Testing nine moments of four fermion modes

The c are fermion operators, and n = c†c. Does any state have these means?
  (a) ⟨n₃⟩ = 0.1, ⟨n₄⟩ = 0.6, ⟨n₁n₃⟩ = 0.05, ⟨n₁n₄⟩ = 0.15, ⟨n₃n₄⟩ = 0.05, ⟨n₁c†₃c₄⟩ = 0.05, ⟨n₄c†₁c₃⟩ = 0.05, ⟨n₄c†₂c₃⟩ = 0.2, ⟨c†₁c†₄c₃c₂⟩ = 0.1
  (b) ⟨n₃⟩ = 0.6, ⟨n₄⟩ = 0.8, ⟨n₁n₃⟩ = 0.1, ⟨n₁n₄⟩ = 0.4, ⟨n₃n₄⟩ = 0.4, ⟨n₁c†₃c₄⟩ = −0.2, ⟨n₄c†₁c₃⟩ = −0.4, ⟨n₄c†₂c₃⟩ = 0, ⟨c†₁c†₄c₃c₂⟩ = −0.2
  (c) ⟨n₃⟩ = 0.3, ⟨n₄⟩ = 0.55, ⟨n₁n₃⟩ = 0.2, ⟨n₁n₄⟩ = 0.45, ⟨n₃n₄⟩ = 0.15, ⟨n₁c†₃c₄⟩ = 0.3, ⟨n₄c†₁c₃⟩ = 0.25, ⟨n₄c†₂c₃⟩ = 0.05, ⟨c†₁c†₄c₃c₂⟩ = 0.15
  (d) ⟨n₃⟩ = 0.32, ⟨n₄⟩ = 0.9, ⟨n₁n₃⟩ = 0, ⟨n₁n₄⟩ = 0.64, ⟨n₃n₄⟩ = 0.16, ⟨n₁c†₃c₄⟩ = 0.3, ⟨n₄c†₁c₃⟩ = −0.42, ⟨n₄c†₂c₃⟩ = 0.1, ⟨c†₁c†₄c₃c₂⟩ = 0.42

(a) For A = x₁·n₃c₁ + x₂·c†₃c₄c₁ + x₃·n₃c₂ + x₄·n₄c₃ with real x, every state has ⟨A†A + AA†⟩ = xᵀMx ≥ 0 (the T2 condition). Here Mᵢⱼ is the real part of ⟨Oᵢ†Oⱼ + OⱼOᵢ†⟩, for the operators O in A. The given means are real, so the adjoint of each operator has the same mean:
  M₁₁ = ⟨n₃⟩; M₁₂ = ⟨n₁c†₃c₄⟩; M₁₃ = 0; M₁₄ = −⟨n₄c†₁c₃⟩
  M₂₂ = ⟨n₃⟩ − ⟨n₁n₃⟩ + ⟨n₁n₄⟩ − ⟨n₃n₄⟩; M₂₃ = ⟨c†₁c†₄c₃c₂⟩; M₂₄ = 0
  M₃₃ = ⟨n₃⟩; M₃₄ = −⟨n₄c†₂c₃⟩
  M₄₄ = ⟨n₄⟩
With the given numbers, M = [[0.1, 0.05, 0, −0.05], [0.05, 0.15, 0.1, 0], [0, 0.1, 0.1, −0.2], [−0.05, 0, −0.2, 0.6]]. No principal 2 × 2 minor is negative. Completing squares,
  20xᵀMx = 2(x₂ + x₃ − 2x₄)² + (x₁ + x₂ + 4x₄)² + (x₁ − 5x₄)² − 37x₄².

The squared forms are independent, so a negative coefficient makes xᵀMx negative for some x, and no state has these means. For example, A = n₃c₁ + 2n₃c₂ + n₄c₃ − c†₃c₄c₁ demands 6⟨n₃⟩ + ⟨n₄⟩ − ⟨n₁n₃⟩ + ⟨n₁n₄⟩ − ⟨n₃n₄⟩ − 2⟨n₁c†₃c₄⟩ − 2⟨n₄c†₁c₃⟩ − 4⟨n₄c†₂c₃⟩ − 4⟨c†₁c†₄c₃c₂⟩ ≥ 0, but 6·0.1 + 0.6 − 0.05 + 0.15 − 0.05 − 2·0.05 − 2·0.05 − 4·0.2 − 4·0.1 = −0.15.

(b) With the given numbers, M = [[0.6, −0.2, 0, 0.4], [−0.2, 0.5, −0.2, 0], [0, −0.2, 0.6, 0], [0.4, 0, 0, 0.8]]. Completing squares,
  10xᵀMx = 2(x₁ + 2x₄)² + (2x₁ − x₂)² + (2x₂ − x₃)² + 5x₃².

No square has a negative coefficient, which proves nothing by itself. But the means are those of −|1010⟩ + 2|1001⟩ − |0110⟩ − 2|0011⟩ (created in the order of the modes), of squared norm 10.

(c) With the given numbers, M = [[0.3, 0.3, 0, −0.25], [0.3, 0.4, 0.15, 0], [0, 0.15, 0.3, −0.05], [−0.25, 0, −0.05, 0.55]]. Completing squares,
  20xᵀMx = (1/6)(6x₁ + 6x₂ − 5x₄)² + (1/2)(2x₂ + 3x₃ + 5x₄)² + (1/6)(3x₃ − 17x₄)² − (323/6)x₄².

No state has these means: A = 2n₃c₁ + n₃c₂ + n₄c₃ − c†₃c₄c₁ demands 6⟨n₃⟩ + ⟨n₄⟩ − ⟨n₁n₃⟩ + ⟨n₁n₄⟩ − ⟨n₃n₄⟩ − 4⟨n₁c†₃c₄⟩ − 4⟨n₄c†₁c₃⟩ − 2⟨n₄c†₂c₃⟩ − 2⟨c†₁c†₄c₃c₂⟩ ≥ 0, but 6·0.3 + 0.55 − 0.2 + 0.45 − 0.15 − 4·0.3 − 4·0.25 − 2·0.05 − 2·0.15 = −0.15.

(d) With the given numbers, M = [[0.32, 0.3, 0, 0.42], [0.3, 0.8, 0.42, 0], [0, 0.42, 0.32, −0.1], [0.42, 0, −0.1, 0.9]]. Completing squares,
  50xᵀMx = (1/16)(16x₁ + 15x₂ + 21x₄)² + (1/16)(21x₂ + 16x₃ − 5x₄)² + (1/1016)(−105x₂ + 127x₄)² − (3169/254)x₂².

No state has these means: A = 2n₃c₁ + n₃c₂ − n₄c₃ − c†₃c₄c₁ demands 6⟨n₃⟩ + ⟨n₄⟩ − ⟨n₁n₃⟩ + ⟨n₁n₄⟩ − ⟨n₃n₄⟩ − 4⟨n₁c†₃c₄⟩ + 4⟨n₄c†₁c₃⟩ + 2⟨n₄c†₂c₃⟩ − 2⟨c†₁c†₄c₃c₂⟩ ≥ 0, but 6·0.32 + 0.9 + 0.64 − 0.16 − 4·0.3 + 4·(−0.42) + 2·0.1 − 2·0.42 = −0.22.